A lower bound worked in full for triplet chlorocarbene (HCCl) with C–Cl at 2 Å, (4e, 4o)

The model geometry, chosen for the triplet, is Cs, with these bond lengths in Å: C–Cl 1.66; C–H 1.09. Angle: H–C–Cl 127°. From there C–Cl is set to 2 Å, the pieces moving rigidly. H is the Coulomb Hamiltonian of 4 electrons in the 4 natural orbitals of a ³A″ CASSCF/def2-SVP solution, with 10 inner orbitals (8 a′, 2 a″) kept full.

Orbitals (Cs labels; main atomic weights):
1 (a′): σ(C–Cl); Cl 3p 58%, C 2p 26%
2 (a′): on C; C 2p 68%, C 2s 24%
3 (a″): C 2pπ
4 (a′): σ*(C–Cl); C 2p 48%, Cl 3p 37%

With E_pq = Σ_σ a†_pσ a_qσ, and leaving out the constant energy of the nuclei and inner orbitals, H = Σ h_pq E_pq + ½ Σ (pq|rs)(E_pq E_rs − δ_qr E_ps). The integrals below, rounded to whole millihartrees (mEh), define this finite model, whose lower bounds say nothing about the continuum. Those not related to them by permutation symmetry are zero.
h₁₁ = −1819, h₂₂ = −1712, h₃₃ = −1657, h₄₄ = −1479, h₁₂ = 104, h₁₄ = −247, h₂₄ = −4
(11|11) = 496, (22|22) = 600, (33|33) = 572, (44|44) = 529, (11|22) = 375, (11|33) = 386, (11|44) = 490, (22|33) = 510, (22|44) = 425, (33|44) = 445
(12|12) = 32, (13|13) = 26, (14|14) = 141, (23|23) = 49, (24|24) = 34, (34|34) = 26
(11|12) = 5, (11|14) = 23, (11|24) = −31, (12|14) = −39, (12|22) = −63, (12|33) = −44, (13|23) = −20, (13|34) = 23, (14|22) = 111, (14|24) = 29, (14|33) = 132, (14|44) = 65, (22|24) = 37, (23|34) = −9, (24|33) = 28, (24|44) = −9

Enclose its lowest triplet energy E by a trial state and a certificate short enough to check.

Energy bounds are rounded outwards (lower ones down, upper ones up), and floors on eigenvalues and the certificate's constant are rounded down. Gaps come from the printed energies.

The determinant Φ with occupations |2110⟩ and parallel open spins has E₀ = 2h₁₁ + h₂₂ + h₃₃ + (11|11) + 2(11|22) + 2(11|33) + (22|33) − (12|12) − (13|13) − (23|23) = −4586. These orthogonal functions have its spin:
E₄₁²Φ/2, with coupling to Φ (14|14) = 141, lies −2h₁₁ + 2h₄₄ − (11|11) + (44|44) − 2(11|22) − 2(11|33) + 2(22|44) + 2(33|44) + (12|12) + (13|13) − (24|24) − (34|34) = 929 above it
E₂₁E₄₁Φ, with coupling to Φ (12|14) = −39, lies −2h₁₁ + h₂₂ + h₄₄ − (11|11) + (22|22) − 2(11|22) − 2(11|33) + (22|33) + 2(22|44) + (33|44) + (12|12) + (13|13) − (24|24) − (34|34) = 832 above it
E₄₃E₃₁Φ, with squared norm 2 and coupling to Φ h₁₄ + (11|14) + (13|34) + (14|22) + (14|33) = 42
E₄₁E₄₂Φ, with coupling to Φ (14|24) = 29
E₂₁E₄₂Φ, with squared norm 2 and coupling to Φ −h₁₄ − (11|14) + (13|34) − (14|22) − (14|33) = 4
On Φ and these, H − E₀ has the lower triangle [0; 141, 929; −39, 52, 832; 42, 15, 49, 838; 29, −51, 0, 41, 744; 4, −61, 15, −130, −55, 862]. The coefficients 1, −0.15, 0.06, −0.05, −0.05, −0.03 give E ≤ −4586 − 28.4145/1.0354 ≤ −4613.44. Full CI, which is numerically exact, gives E ≤ −4614.047, so the correlation energy E₀ − E is 28.047 mEh.

On 4 electrons, H is a sum over pairs of K = (h + h′)/3 + v, where h and h′ act on the pair's two electrons and v is their repulsion. A triplet has on average 2 singlet and 4 triplet pairs. Each costs at least K's lowest eigenvalue for its spin (the D condition). The normalized pair 11 has 2×(−1819)/3 + 496 = −716.7, and 12 has (−1819 − 1712)/3 + 375 ± 32. Here are K's blocks, as rounded lower triangles, each with a floor on its eigenvalues that was proved by exact elimination.
Singlet 11, 12, 14, 22, 24, 33, 44: [−716.7; 56.1, −770.0; −83.9, −71.3, −468.3; 32.0, −40.1, 0, −541.3; −55.2, 28.7, 63.7, 50.4, −604.7; 26.0, −28.3, 32.5, 49.0, −12.7, −532.7; 141.0, 41.0, −24.5, 34.0, −14.6, 26.0, −457.0] ≥ −839.9
Singlet 13, 23, 34: [−746.7; −29.3, −564.0; 72.7, 17.7, −574.3] ≥ −778.6
Triplet 12, 14, 24: [−834.0; 6.7, −750.3; −28.7, 5.7, −672.7] ≥ −839.6
Triplet 13, 23, 34: [−798.7; 10.7, −662.0; −26.7, −35.7, −626.3] ≥ −803.0
So E ≥ −2×839.9 − 4×839.6 = −5038.2, a gap of 1512% of the correlation energy.

Holes give the Q condition. The full shell has the Fock elements F₁₁ = −1819 + 496 + 2×375 − 32 + 2×386 − 26 + 2×490 − 141 = 980, F₂₂ = −1712 + 600 + 2×375 − 32 + 2×510 − 49 + 2×425 − 34 = 1393, F₃₃ = −1657 + 572 + 2×386 − 26 + 2×510 − 49 + 2×445 − 26 = 1496, F₄₄ = −1479 + 529 + 2×490 − 141 + 2×425 − 34 + 2×445 − 26 = 1569, F₁₂ = −51, F₁₄ = 304 and F₂₄ = 66, and the energy tr(h + F) = −1229. Its 4 holes have −F for h and the same repulsion, and form 2 singlet and 4 triplet pairs.
Singlet 11, 12, 14, 22, 24, 33, 44: [−157.3; 31.1, −384.0; −110.8, −92.0, −218.7; 32.0, −65.1, 0, −328.7; −55.2, 9.7, 46.0, 21.2, −528.3; 26.0, −28.3, 32.5, 49.0, −12.7, −425.3; 141.0, 41.0, −51.4, 34.0, −43.8, 26.0, −517.0] ≥ −593.6
Singlet 13, 23, 34: [−413.3; −47.0, −404.0; 53.7, −3.0, −550.7] ≥ −570.3
Triplet 12, 14, 24: [−448.0; −14.0, −500.7; −9.7, −12.0, −596.3] ≥ −598.7
Triplet 13, 23, 34: [−465.3; −7.0, −502.0; −7.7, −15.0, −602.7] ≥ −605.5
So E ≥ −1229 − 2×593.6 − 4×605.5 = −4838.2, a gap of 799%.

Subtracting squares first does better. Let γ_pq = ⟨E_pq⟩ and Γ_pq,rs = Σ_στ ⟨a†_pσ a†_qτ a_sτ a_rσ⟩ = Γ_qp,sr = Γ_rs,pq in a real state, so that ⟨H⟩ = Σ h_pq γ_pq + ½ Σ (pr|qs) Γ_pq,rs. ‖B‖² is ⟨B†B⟩ summed over any spin components, P†_pq = a†_p↑a†_q↓ + a†_q↑a†_p↓ (one term if p = q), T†_pq creates a normalized triplet pair, and σ_pq = a†_p σ a_q with Pauli's matrices.
s₁ = ‖P†₂₂ − 0.38P†₁₂‖² = 1.2888 − 0.1444γ₁₁ − 1.1444γ₂₂ + 0.76γ₁₂ + 0.1444Γ₁₂,₁₂ + 0.1444Γ₁₂,₂₁ + 0.5Γ₂₂,₂₂ − 0.76Γ₁₂,₂₂
s₂ = ‖P†₁₁ − 0.85P†₁₄ + 0.18P†₄₄ − 0.11P†₂₄‖² = 2.5016 − 1.7225γ₁₁ − 0.0121γ₂₂ − 0.767γ₄₄ − 0.187γ₁₂ + 2.006γ₁₄ + 0.0396γ₂₄ + 0.5Γ₁₁,₁₁ + 0.7225Γ₁₄,₁₄ + 0.7225Γ₁₄,₄₁ + 0.0121Γ₂₄,₂₄ + 0.0121Γ₂₄,₄₂ + 0.0162Γ₄₄,₄₄ − 1.7Γ₁₁,₁₄ − 0.22Γ₁₁,₂₄ + 0.18Γ₁₁,₄₄ + 0.187Γ₁₄,₂₄ + 0.187Γ₁₄,₄₂ − 0.306Γ₁₄,₄₄ − 0.0396Γ₂₄,₄₄
s₃ = ‖P†₁₄ − 0.4P†₁₂ + 0.39P†₃₃ − 0.04P†₂₄‖² = 2.4753 − 1.16γ₁₁ − 0.1616γ₂₂ − 0.1521γ₃₃ − 1.0016γ₄₄ + 0.08γ₁₂ − 0.032γ₁₄ + 0.8γ₂₄ + 0.16Γ₁₂,₁₂ + 0.16Γ₁₂,₂₁ + Γ₁₄,₁₄ + Γ₁₄,₄₁ + 0.0016Γ₂₄,₂₄ + 0.0016Γ₂₄,₄₂ + 0.07605Γ₃₃,₃₃ − 0.8Γ₁₂,₁₄ + 0.032Γ₁₂,₂₄ − 0.312Γ₁₂,₃₃ − 0.8Γ₁₂,₄₁ + 0.032Γ₁₂,₄₂ − 0.08Γ₁₄,₂₄ + 0.78Γ₁₄,₃₃ − 0.08Γ₁₄,₄₂ − 0.0312Γ₂₄,₃₃
s₄ = ‖P†₁₁ + 0.18P†₄₄ + 0.17P†₁₂ − 0.11P†₂₄‖² = 1.1144 − 1.0289γ₁₁ − 0.041γ₂₂ − 0.0445γ₄₄ − 0.34γ₁₂ + 0.0374γ₁₄ + 0.0396γ₂₄ + 0.5Γ₁₁,₁₁ + 0.0289Γ₁₂,₁₂ + 0.0289Γ₁₂,₂₁ + 0.0121Γ₂₄,₂₄ + 0.0121Γ₂₄,₄₂ + 0.0162Γ₄₄,₄₄ + 0.34Γ₁₁,₁₂ − 0.22Γ₁₁,₂₄ + 0.18Γ₁₁,₄₄ − 0.0374Γ₁₂,₂₄ − 0.0374Γ₁₂,₄₂ + 0.0612Γ₁₂,₄₄ − 0.0396Γ₂₄,₄₄
s₅ = ‖T†₁₄ − 0.36T†₁₂‖² = 3.3888 − 1.6944γ₁₁ − 0.1944γ₂₂ − 1.5γ₄₄ + 1.08γ₂₄ + 0.0648Γ₁₂,₁₂ − 0.0648Γ₁₂,₂₁ + 0.5Γ₁₄,₁₄ − 0.5Γ₁₄,₄₁ − 0.36Γ₁₂,₁₄ + 0.36Γ₁₂,₄₁
s₆ = ‖P†₂₃ − 0.9P†₁₃ − 0.19P†₃₄‖² = 3.6922 − 0.81γ₁₁ − γ₂₂ − 1.8461γ₃₃ − 0.0361γ₄₄ + 1.8γ₁₂ − 0.342γ₁₄ + 0.38γ₂₄ + 0.81Γ₁₃,₁₃ + 0.81Γ₁₃,₃₁ + Γ₂₃,₂₃ + Γ₂₃,₃₂ + 0.0361Γ₃₄,₃₄ + 0.0361Γ₃₄,₄₃ − 1.8Γ₁₃,₂₃ − 1.8Γ₁₃,₃₂ + 0.342Γ₁₃,₃₄ + 0.342Γ₁₃,₄₃ − 0.38Γ₂₃,₃₄ − 0.38Γ₂₃,₄₃
s₇ = ‖σ₁₄ − 0.16σ₄₁ − 0.11σ₃₃ − 0.08σ₄₂‖² = 0.0768γ₁₁ + 0.0192γ₂₂ + 0.0363γ₃₃ + 3γ₄₄ + 0.0768γ₁₂ − 2.0512Γ₁₄,₁₄ − 1.0256Γ₁₄,₄₁ − 0.0128Γ₂₄,₂₄ − 0.0064Γ₂₄,₄₂ − 0.0363Γ₃₃,₃₃ + 0.96Γ₁₁,₄₄ + 0.48Γ₁₂,₄₄ + 0.3696Γ₁₃,₃₄ + 0.1848Γ₁₃,₄₃ − 0.0512Γ₁₄,₂₄ − 0.0256Γ₁₄,₄₂ − 0.0352Γ₂₃,₃₄ − 0.0176Γ₂₃,₄₃
s₈ = ‖P†₂₂ + 0.8P†₃₃ + 0.51P†₁₁ + 0.09P†₄₄‖² = 1.9082 − 0.2601γ₁₁ − γ₂₂ − 0.64γ₃₃ − 0.0081γ₄₄ + 0.13005Γ₁₁,₁₁ + 0.5Γ₂₂,₂₂ + 0.32Γ₃₃,₃₃ + 0.00405Γ₄₄,₄₄ + 0.51Γ₁₁,₂₂ + 0.408Γ₁₁,₃₃ + 0.0459Γ₁₁,₄₄ + 0.8Γ₂₂,₃₃ + 0.09Γ₂₂,₄₄ + 0.072Γ₃₃,₄₄
s₉ = ‖P†₁₃ + 0.94P†₂₃ + 0.19P†₃₄‖² = 3.8394 − γ₁₁ − 0.8836γ₂₂ − 1.9197γ₃₃ − 0.0361γ₄₄ − 1.88γ₁₂ − 0.38γ₁₄ − 0.3572γ₂₄ + Γ₁₃,₁₃ + Γ₁₃,₃₁ + 0.8836Γ₂₃,₂₃ + 0.8836Γ₂₃,₃₂ + 0.0361Γ₃₄,₃₄ + 0.0361Γ₃₄,₄₃ + 1.88Γ₁₃,₂₃ + 1.88Γ₁₃,₃₂ + 0.38Γ₁₃,₃₄ + 0.38Γ₁₃,₄₃ + 0.3572Γ₂₃,₃₄ + 0.3572Γ₂₃,₄₃
s₁₀ = ‖E₃₃ − 0.98E₂₂ + 0.62E₁₄‖² = 0.9604γ₂₂ + γ₃₃ + 0.3844γ₄₄ + 0.3844Γ₁₄,₄₁ + 0.9604Γ₂₂,₂₂ − 1.96Γ₂₃,₂₃ + Γ₃₃,₃₃ − 1.2152Γ₁₂,₄₂ + 1.24Γ₁₃,₄₃

In ⟨H⟩ − 108.1s₁ − 96s₂ − 130s₃ − 160s₄ − 81.6s₅ − 28.4s₆ − 57s₇ − 53s₈ − 6.2s₉ − 2s₁₀, these coefficients change:
constant: −1.2888×108.1 − 2.5016×96 − 2.4753×130 − 1.1144×160 − 3.3888×81.6 − 3.6922×28.4 − 1.9082×53 − 3.8394×6.2 ≥ −1385.89
γ₁₁: −1819 + 0.1444×108.1 + 1.7225×96 + 1.16×130 + 1.0289×160 + 1.6944×81.6 + 0.81×28.4 − 0.0768×57 + 0.2601×53 + 6.2 ≈ −1145.73
γ₂₂: −1712 + 1.1444×108.1 + 0.0121×96 + 0.1616×130 + 0.041×160 + 0.1944×81.6 + 28.4 − 0.0192×57 + 53 + 0.8836×6.2 − 0.9604×2 ≈ −1459.83
γ₃₃: −1657 + 0.1521×130 + 1.8461×28.4 − 0.0363×57 + 0.64×53 + 1.9197×6.2 − 2 ≈ −1543.04
γ₄₄: −1479 + 0.767×96 + 1.0016×130 + 0.0445×160 + 1.5×81.6 + 0.0361×28.4 − 3×57 + 0.0081×53 + 0.0361×6.2 − 0.3844×2 ≈ −1315.73
γ₁₂: 208 − 0.76×108.1 + 0.187×96 − 0.08×130 + 0.34×160 − 1.8×28.4 − 0.0768×57 + 1.88×6.2 ≈ 143.95
γ₁₄: −494 − 2.006×96 + 0.032×130 − 0.0374×160 + 0.342×28.4 + 0.38×6.2 ≈ −676.33
γ₂₄: −8 − 0.0396×96 − 0.8×130 − 0.0396×160 − 1.08×81.6 − 0.38×28.4 + 0.3572×6.2 ≈ −218.84
Γ₁₁,₁₁: 248 − 0.5×96 − 0.5×160 − 0.13005×53 ≈ 113.11
Γ₁₂,₁₂: 375 − 0.1444×108.1 − 0.16×130 − 0.0289×160 − 0.0648×81.6 ≈ 328.68
Γ₁₂,₂₁: 32 − 0.1444×108.1 − 0.16×130 − 0.0289×160 + 0.0648×81.6 ≈ −3.75
Γ₁₃,₁₃: 386 − 0.81×28.4 − 6.2 ≈ 356.8
Γ₁₃,₃₁: 26 − 0.81×28.4 − 6.2 ≈ −3.2
Γ₁₄,₁₄: 490 − 0.7225×96 − 130 − 0.5×81.6 + 2.0512×57 ≈ 366.76
Γ₁₄,₄₁: 141 − 0.7225×96 − 130 + 0.5×81.6 + 1.0256×57 − 0.3844×2 ≈ 40.13
Γ₂₂,₂₂: 300 − 0.5×108.1 − 0.5×53 − 0.9604×2 ≈ 217.53
Γ₂₃,₂₃: 510 − 28.4 − 0.8836×6.2 + 1.96×2 ≈ 480.04
Γ₂₃,₃₂: 49 − 28.4 − 0.8836×6.2 ≈ 15.12
Γ₂₄,₂₄: 425 − 0.0121×96 − 0.0016×130 − 0.0121×160 + 0.0128×57 ≈ 422.42
Γ₂₄,₄₂: 34 − 0.0121×96 − 0.0016×130 − 0.0121×160 + 0.0064×57 ≈ 31.06
Γ₃₃,₃₃: 286 − 0.07605×130 + 0.0363×57 − 0.32×53 − 2 ≈ 259.22
Γ₃₄,₃₄: 445 − 0.0361×28.4 − 0.0361×6.2 ≈ 443.75
Γ₃₄,₄₃: 26 − 0.0361×28.4 − 0.0361×6.2 ≈ 24.75
Γ₄₄,₄₄: 264.5 − 0.0162×96 − 0.0162×160 − 0.00405×53 ≈ 260.14
Γ₁₁,₁₂: 10 − 0.34×160 = −44.4
Γ₁₁,₁₄: 46 + 1.7×96 = 209.2
Γ₁₁,₂₂: 32 − 0.51×53 = 4.97
Γ₁₁,₂₄: −78 + 0.22×96 + 0.22×160 = −21.68
Γ₁₁,₃₃: 26 − 0.408×53 ≈ 4.38
Γ₁₁,₄₄: 141 − 0.18×96 − 0.18×160 − 0.96×57 − 0.0459×53 ≈ 37.77
Γ₁₂,₁₄: −62 + 0.8×130 + 0.36×81.6 ≈ 71.38
Γ₁₂,₂₂: −126 + 0.76×108.1 ≈ −43.84
Γ₁₂,₂₄: −0.032×130 + 0.0374×160 ≈ 1.82
Γ₁₂,₃₃: −40 + 0.312×130 = 0.56
Γ₁₂,₄₁: −78 + 0.8×130 − 0.36×81.6 ≈ −3.38
Γ₁₂,₄₂: 222 − 0.032×130 + 0.0374×160 + 1.2152×2 ≈ 226.25
Γ₁₂,₄₄: 58 − 0.0612×160 − 0.48×57 ≈ 20.85
Γ₁₃,₂₃: −88 + 1.8×28.4 − 1.88×6.2 ≈ −48.54
Γ₁₃,₃₂: −40 + 1.8×28.4 − 1.88×6.2 ≈ −0.54
Γ₁₃,₃₄: 46 − 0.342×28.4 − 0.3696×57 − 0.38×6.2 ≈ 12.86
Γ₁₃,₄₃: 264 − 0.342×28.4 − 0.1848×57 − 0.38×6.2 − 1.24×2 ≈ 238.92
Γ₁₄,₂₄: −0.187×96 + 0.08×130 + 0.0512×57 ≈ −4.63
Γ₁₄,₃₃: 46 − 0.78×130 = −55.4
Γ₁₄,₄₂: 58 − 0.187×96 + 0.08×130 + 0.0256×57 ≈ 51.91
Γ₁₄,₄₄: 130 + 0.306×96 ≈ 159.38
Γ₂₂,₃₃: 49 − 0.8×53 = 6.6
Γ₂₂,₄₄: 34 − 0.09×53 = 29.23
Γ₂₃,₃₄: −18 + 0.38×28.4 + 0.0352×57 − 0.3572×6.2 ≈ −7.42
Γ₂₃,₄₃: 56 + 0.38×28.4 + 0.0176×57 − 0.3572×6.2 ≈ 65.58
Γ₂₄,₃₃: −18 + 0.0312×130 ≈ −13.94
Γ₂₄,₄₄: −18 + 0.0396×96 + 0.0396×160 ≈ −7.86
Γ₃₃,₄₄: 26 − 0.072×53 ≈ 22.18
Sharing each, unrounded, among its equal moments gives new integrals, and a new K.
Singlet 11, 12, 14, 22, 24, 33, 44: [−537.61; 2.53, −543.59; −11.49, −2.47, −413.60; 4.97, 2.93, 0, −538.16; −15.33, 1.32, 47.63, 0.74, −471.71; 4.38, 0.40, −39.17, 6.60, −9.86, −510.25; 37.77, 14.74, −46.72, 29.23, −57.14, 22.18, −356.88] ≥ −545.55
Singlet 13, 23, 34: [−542.67; −0.54, −505.80; 13.17, −7.39, −484.42] ≥ −545.54
Triplet 12, 14, 24: [−536.10; 0.90, −493.86; 0.51, −4.28, −533.82] ≥ −536.30
Triplet 13, 23, 34: [−536.26; −0.01, −536.04; −0.30, −0.02, −533.93] ≥ −536.30
So E ≥ −1385.89 − 2×545.55 − 4×536.30 = −4622.19, a gap of 29%, and with the short trial state −4622.19 ≤ E ≤ −4613.44.

What each square buys, with the weights optimized afresh each time:
square | E ≥ with those up to it | E ≥ with all but it
s₁ | −4929 | −4718.2
s₂ | −4860 | −4770.4
s₃ | −4809.3 | −4749.2
s₄ | −4737.4 | −4743.1
s₅ | −4699.9 | −4674.2
s₆ | −4658.6 | −4695.7
s₇ | −4648.2 | −4642.8
s₈ | −4631.4 | −4645.5
s₉ | −4623.2 | −4630.4
s₁₀ | −4621.9 | −4623.2

A semidefinite program over all squares of aa, a†a† and a†a (DQG) certifies −4616.34 (a gap of 8.2%, in 0.03 s). Adding T1 and T2′, the sums of two squares of cubic operators whose three-electron terms cancel, gives −4614.051 (a gap of 0.014%, in 0.09 s).